Whole electrons as constraints: aminoborane (H₂BNH₂) as the B–N bond stretches, (8e, 8o)

The model geometry is planar C2v, with these bond lengths in Å: B–N 1.39; B–H1, B–H2 1.21; N–H3, N–H4 1.01. Angles: H1–B–N 119°, H3–N–B 123°. From there B–N is set to r = 1.39, 2.8, 3.5 and 4.4 Å, the pieces moving rigidly. At each point H is the Coulomb Hamiltonian of 8 electrons in the 8 active orbitals of a ¹B₁ CASSCF/cc-pVDZ solution, with 4 inner orbitals (3 a₁, 1 b₂) kept full. The orbitals are instead those of ¹A₁ at 1.39 and 2.8 Å. This finite model is defined by its integrals in double precision, and its lower bounds say nothing about the continuum.

The active orbitals are rotated to diagonalize their Löwdin population on one side of the bond, A (B, H1 and H2), assigned to A if that exceeds ½, and made natural within each side. At 4.4 Å, A has orbital 1 of these (C2v labels), where outer means beyond the valence shells:
1 (a₁): on B; B 2p 75%, B 2s 23%
2 (a₁): on N; N 2s 67%, N 2p 28%
3 (a₁): σ(N–H); N 2p 55%, H3/H4 1s 34%
4 (b₂): σ(N–H); N 2p 59%, H3/H4 1s 40%
5 (b₁): N 2pπ
6 (a₁): σ*(N–H); H3/H4 1s 54%, N 2s 19%, non-valence 10%
7 (b₂): σ*(N–H); H3/H4 1s 58%, N 2p 38%
8 (b₁): outer N p

E(r) is H's lowest singlet eigenvalue, in millihartree (mEh) from −81.607 hartree, and the stretching energy is E(4.4 Å) − E(1.39 Å). Do the density-matrix lower bounds share out fractions of an electron, and what does it buy to forbid that?

Energy bounds are rounded outwards (lower ones down, upper ones up). The gaps and percentages that follow come from the printed numbers.

⟨H⟩ is linear in the one- and two-electron density matrices (the moments), so its minimum under conditions that every state obeys is a lower bound, here certified in interval arithmetic. The minimizing moments are called the optimum. With annihilators a, occupations n = a†a and their total N, ⟨B†B⟩ ≥ 0 for any linear combination B of monomials aa (D), a†a† (Q) or a†a (G). For aaa (T1) or a†aa (T2), the three-electron terms cancel in ⟨B†B + BB†⟩ ≥ 0. The moments are spin-invariant, and obey the sum rules ⟨X(N − 8)⟩ = ⟨XS_z⟩ = 0 for X = 1 or a†a.

A count K, meaning a sum of occupations with integer coefficients, has integer eigenvalues, so ⟨(K − j)(K − j − 1)⟩ ≥ 0 for every whole j. This cut is linear in the moments. It says that if ⟨K⟩ has the fractional part f, then K's variance is at least f(1 − f), where G only asks for 0.

Full CI gives a numerically exact trial state Ψ, and a stretching energy of 237.891 mEh. Each lower bound below is followed by its gap to the trial energy, as a share of that. N_A counts the active electrons on A, and is listed by its mean and variance (rounded and uncertified).
r | E ≤ | N_A in Ψ | E ≥ by DQG | its N_A | E ≥ by DQG+T1+T2 | its N_A
1.39 Å | −0.471 | 1.732, 0.732 | −11.83 (4.8%) | 1.733, 0.709 | −0.819 (0.15%) | 1.732, 0.731
2.8 Å | 247.413 | 0.863, 0.203 | 229.05 (7.7%) | 0.873, 0.194 | 246.874 (0.23%) | 0.863, 0.202
3.5 Å | 239.715 | 1.005, 0.005 | 223.03 (7.0%) | 1.005, 0.006 | 239.441 (0.12%) | 1.005, 0.005
4.4 Å | 237.420 | 1.000, 0.000 | 221.32 (6.8%) | 1.001, 0.001 | 237.169 (0.11%) | 1.000, 0.000
At 4.4 Å neither optimum clearly breaks the cut for N_A, but other counts can still be too sharp. (A's number of orbitals is 1 at 4.4 Å but 2 at 1.39 Å, which shifts N_A between rows by itself.)

At 4.4 Å, Ψ has the leading weights |12221000⟩ 0.972, |12111110⟩ 0.0078, |12021200⟩ 0.0045, |12201020⟩ 0.0044 (digits are occupations), and the mean occupations 1.00, 2.00, 1.98, 1.98, 1.00, 0.02, 0.02, 0.01. The DQG optimum has 1.00, 1.98, 1.97, 1.97, 1.02, 0.03, 0.03, 0.01. A search over coefficients 0 and ±1 now adds, at first one at a time, cuts that are violated by over 0.001 (n with no arrow counts both spins). Each line describes the optimum under the cuts above it, only the first few are shown, and a sum marked ≈ was taken before rounding. From DQG, each line's cut is the best of up to six tried.

From DQG, where E ≥ 221.32:
K = n₅ + n₈↓ − n₄↑ − n₇↑ has the mean 0.0232 and the variance 0.0184, below 0.0232×0.9768 = 0.0227 (in Ψ, −0.0006 and 0.0098). Imposing ⟨K(K − 1)⟩ ≥ 0 gains next to nothing.
K = n₁↓ + n₂↓ + n₅↓ + n₈↓ − n₂↑ − n₅↑ − n₈↑ has the mean 0.5003 and the variance 0.2434, below 0.5003×0.4997 = 0.2500 (in Ψ, 0.5002 and 0.2536). Imposing ⟨K(K − 1)⟩ ≥ 0 gives E ≥ 221.66, with 2.1% of the gap closed so far.
K = n₁↑ + n₂↑ − n₂↓ has the mean 0.5006 and the variance 0.2464, below 0.5006×0.4994 = 0.2500 (in Ψ, 0.5002 and 0.2507). Imposing ⟨K(K − 1)⟩ ≥ 0 gives E ≥ 221.82, with 3.1% of the gap closed so far.
K = n₂↑ + n₅ + n₈ has the mean 2.0140 and the variance 0.0094, below 0.0140×0.9860 = 0.0138 (in Ψ, 2.0001 and 0.0027). Imposing ⟨(K − 2)(K − 3)⟩ ≥ 0 gives E ≥ 221.95, with 3.9% of the gap closed so far.

At 2.8 Å, the orbitals are 1 [on B, a₁], 2 [σ(N–H), a₁], 3 [N 2pπ, b₁], 4 [σ(N–H), b₂], 5 [on N, a₁], 6 [σ*(N–H), b₂], 7 [outer N p, b₁] and 8 [σ*(N–H), a₁], with the first on A. Ψ has the leading weights |12221000⟩ 0.753, |02222000⟩ 0.172, |22220000⟩ 0.038, |11211101⟩ 0.0042, and the mean occupations 0.86, 1.98, 1.98, 1.97, 1.14, 0.02, 0.02, 0.02. The DQG optimum has 0.87, 1.98, 1.94, 1.97, 1.16, 0.03, 0.03, 0.03.

From DQG, where E ≥ 229.05:
K = n₂↑ + n₃↑ + n₄↑ + n₈↑ − n₂↓ has the mean 1.9690 and the variance 0.0244, below 0.9690×0.0310 = 0.0300 (in Ψ, 1.9855 and 0.0265). Imposing ⟨(K − 1)(K − 2)⟩ ≥ 0 gives E ≥ 229.21, with 0.9% of the gap closed.
K = n₁ + n₅ + n₆↑ has the mean 2.0399 and the variance 0.0339, below 0.0399×0.9601 = 0.0383 (in Ψ, 2.0129 and 0.0181). Imposing ⟨(K − 2)(K − 3)⟩ ≥ 0 gains next to nothing.

The lower bounds after up to 14 such cuts each (at most 12 a round), with the share of each gap that the cut for N_A alone closes, and that all of them close (– if the search found none violated by over 0.001 at the start, or there was no gap):
r | DQG and cuts | N_A alone | all cuts | DQG+T1+T2 and cuts | N_A alone | all cuts
1.39 Å | −11.76 (4.7%) | – | 0.6% | −0.819 (0.15%) | – | –
2.8 Å | 229.26 (7.6%) | – | 1.1% | 246.874 (0.23%) | – | –
3.5 Å | 223.47 (6.8%) | – | 2.6% | 239.441 (0.12%) | – | –
4.4 Å | 222.16 (6.4%) | – | 5.2% | 237.169 (0.11%) | – | –

At 4.4 Å, DQG with cuts (7.0 s, the whole search included) is still looser than DQG+T1+T2 without (2.3 s). In this orbital space the stretching energy is at least 221.32 − (−0.471) = 221.791 mEh by DQG, and at least 237.169 − (−0.471) = 237.64 by DQG+T1+T2.